Proving the ground-state spin of a linear σ bridge between a t₂g² ion with an empty e_g orbital and an e_g¹ ion as the hopping varies

The cluster has seven orbitals and five electrons, with model parameters in eV:
- ion A: orbitals xz, yz, xy and z² at ε = −8, with z² raised by 2; U = 8, J = 1
- ligand L: orbital z at ε = 0; no interaction
- ion B: orbitals z² and x²−y² at ε = −2, with x²−y² raised by 1; U = 8, J = 1
Each atom has Σ εᵢnᵢ + U Σ nᵢ↑nᵢ↓, plus Kanamori's (U − 5J/2)nᵢnⱼ − 2J Sᵢ·Sⱼ + J(c†ᵢ↑c†ᵢ↓cⱼ↓cⱼ↑ + h.c.) for each pair of its orbitals. The hopping −t Σσ (c†ᵢσ cⱼσ + h.c.) has t = 1.2 for A(z²)–L(z) and B(z²)–L(z).

Let H(λ) be this Hamiltonian with every hopping multiplied by λ. E(S) is the finite model's lowest energy with five electrons and total spin S. Which spin is lowest at each point of 1.6 ≤ λ ≤ 2.4?

Lower bounds are rounded down, intervals where the spin is proved are rounded inwards, and those that contain a crossing outwards. Percentages come from the printed intervals.

Values on a grid prove nothing in between, but each E is a minimum of functions linear in λ, and so is concave. It therefore lies above the chord through any two lower bounds, between their points, and below the straight line ⟨H(λ)⟩ of any one trial state, whose slope is that state's hopping energy per unit λ. The lower bounds below come from verified Cholesky factorizations (the numbers of multiplets are 490 for S = 1/2 and 224 for S = 3/2; 0.4 s in all), and the lines from the lowest state at each point, rounded upwards.

λ | E(1/2) ≥ | line above E(1/2) | E(3/2) ≥ | line above E(3/2) | other spins ≥
1.6 | −14.7739 | −11.7574 − 1.8852λ | −14.8880 | −11.5501 − 2.0861λ | −11.4059
2 | −15.7359 | −10.186 − 2.7748λ | −15.7810 | −11.0488 − 2.366λ | −11.7489
2.12 | −16.0714 | −10.0995 − 2.8168λ | −16.0692 | −10.9052 − 2.4357λ | −11.9111
2.2 | −16.2978 | −10.0443 − 2.8424λ | −16.2789 | −10.0451 − 2.8334λ | −12.0207
2.4 | −16.8721 | −9.9142 − 2.899λ | −16.8516 | −9.9122 − 2.8913λ | −12.2993

The lines above E(3/2) from λ = 1.6 and 2 meet at λ ≈ 1.790997, at a height of −15.2863. The nearest rival chord, under E(1/2), is at −15.2332 there and clears both ends too, so S = 3/2 on that whole interval. Between λ = 2 and 2.12, the chord under E(1/2) minus the line −11.0488 − 2.366λ above E(3/2) goes from 0.0449 to −0.00668, which gives S = 3/2 from 2 up to 2.104. Between λ = 2.12 and 2, the chord under E(3/2) minus the line −10.0995 − 2.8168λ above E(1/2) goes from 0.001916 to −0.0479, which gives S = 1/2 from 2.12 down to 2.1154. The points were chosen one at a time, each near the middle of a long stretch that was still open. Using every interval's chords and the lines from its two ends, they decide this much:

point added | proved | share of the range left open
1.6 and 2.4 | S = 3/2 on (1.6, 1.812); S = 1/2 on (2.355, 2.4) | 68%
2 | S = 3/2 on (1.6, 2.094); S = 1/2 on (2.31, 2.4) | 27%
2.2 | S = 3/2 on (1.6, 2.101); S = 1/2 on (2.148, 2.4) | 5.9%
2.12 | S = 3/2 on (1.6, 2.113); S = 1/2 on (2.1154, 2.4) | 0.30%

The quartet and the doublet cross somewhere in 2.1130 ≤ λ ≤ 2.1154. At λ = 2.12 their lines' slopes are −2.4357 and −2.8168, so raising λ favours the doublet.